Rydberg blockade on a king's graph with vacancies (22 atoms), at detuning Δ = 4

22 atoms sit on a square grid of spacing 1 (dots are empty):
  1  .  .  2  3  .
  .  4  5  6  7  .
  8  9 10 11 12 13
 14 15 16 17  . 18
 19 20 21 22  .  .
A radius of 1.6 blockades 56 pairs. No such pair may be doubly excited. In units of half the Rabi frequency, H = −Σ σˣᵢ − Δk on the allowed configurations, where k counts excited atoms and Δ = 4. Bound the lowest energy E₀.

Bounds, including those on Hψ/ψ, ⟨k⟩ and the cliques' levels, are rounded outwards (lower ones down, upper ones up). Widths come from the printed bounds.

Keeping the blockade only inside the cliques {1}, {2,3,6,7}, {4,8,9}, {5,10,11}, {12,13,18}, {14,15,19,20}, {16,17,21,22} enlarges the space, which can only lower the energy. Each clique is then a superatom whose drive grows as √size, with lowest level −(4 + √(16 + 4×4))/2 > −4.829, −(4 + √(16 + 4×3))/2 > −4.646 and −(4 + √(16 + 4×1))/2 > −4.237, so E₀ ≥ −3×4.829 − 3×4.646 − 4.237 = −32.662.

Off-diagonal elements are ≤ 0, so E₀ ≥ min Hψ/ψ for any ψ > 0 (Barta). The N(k) configurations with k excitations leave at most F(k) atoms free to be excited. Take ψ = 1.3ᵏ. Then Hψ/ψ (last column) is lowest for an excited set that leaves the most free:
k | N | such a set | its free atoms | F | −k/1.3 − 4k − 1.3F ≥
0 | 1 | {} | {1…22} | 22 | −28.6
1 | 22 | {1} | {2,3,5…22} | 20 | −30.77
2 | 175 | {1,18} | {2,3,5…11,14,15,16,17,19,20,21,22} | 17 | −31.64
3 | 647 | {1,8,19} | {2,3,5,6,7,10,11,12,13,16,17,18,21,22} | 14 | −32.51
4 | 1193 | {1,8,18,19} | {2,3,5,6,7,10,11,16,17,21,22} | 11 | −33.38
5 | 1082 | {1,3,5,8,19} | {12,13,16,17,18,21,22} | 7 | −32.95
6 | 438 | {1,3,5,8,13,19} | {16,17,21,22} | 4 | −33.82
7 | 67 | {1,2,8,10,12,19,21} | {} | 0 | −33.39
So this ψ gives E₀ ≥ −33.82. From above, ψ = 3.6ᵏ weights the rows by N×12.96ᵏ, mostly k = 5 (6.0%), k = 6 (31.3%) and k = 7 (62.1%). The unrounded weights give ⟨k⟩ ≥ 6.5508, so E₀ ≤ −(4 + 2/3.6)⟨k⟩ ≤ −29.84.

Now let ψ be any function of k. Barta gives E₀ ≥ −33.47 if every ratio r(k) = ψ(k+1)/ψ(k) has F(k)r(k) ≤ 33.47 − 4k − k/r(k−1). Rounding each down:
  r(0) = 33.47/22 → 1.521
  r(1) = (33.47 − 4 − 1/1.521)/20 → 1.44
  r(2) = (33.47 − 8 − 2/1.44)/17 → 1.416
  r(3) = (33.47 − 12 − 3/1.416)/14 → 1.382
  r(4) = (33.47 − 16 − 4/1.382)/11 → 1.325
  r(5) = (33.47 − 20 − 5/1.325)/7 → 1.385
  r(6) = (33.47 − 24 − 6/1.385)/4 → 1.284
and finally 33.47 − 28 − 7/1.284 ≈ 0.018 ≥ 0. This is a tridiagonal eigenproblem with squared off-diagonals (k+1)F(k) = 22, 40, 51, 56, 55, 42, 28. Rayleigh's upper bound replaces F(k) by its mean (k+1)N(k+1)/N(k), giving 22, 2²×175/22 ≈ 31.8, 3²×647/175 ≈ 33.3, 4²×1193/647 ≈ 29.5, 5²×1082/1193 ≈ 22.7, 6²×438/1082 ≈ 14.6, 7²×67/438 ≈ 7.50.

Barta's and Rayleigh's bounds, each optimized separately, with parameters counted after symmetry and widths relative to the 2.9293 that driving provably gains below −28:
  ψ(k), from the two tridiagonal eigenvalues (7 parameters): [−33.4622, −29.8590], 123%
  a factor per excited atom (22 parameters, 0.2 s): [−31.9873, −30.8263], 40%
  × a function of k (28 parameters, 0.3 s): [−31.8864, −30.8274], 36%
  × a factor per free atom (45 parameters, 2 s): [−31.1338, −30.9184], 7.4%
  × pair factors at distance 2 in the blockade graph (113 parameters, 29 s): [−31.0593, −30.9208], 4.7%
  eigenvector (all 3625 configurations): [−30.9294, −30.9293]

Eigenvectors also give E₀ ≥ −29.3399 at Δ = 3.75 and −32.5338 at 4.25. By concavity in Δ, the ground state's ⟨k⟩ lies between 4(30.9293 − 29.3399) = 6.3576 and 4(32.5338 − 30.9293) = 6.418. So a measurement finds one of the 67 maximum independent sets with probability ≥ ⟨k⟩ − 6 ≥ 0.3576 (numerically 0.53).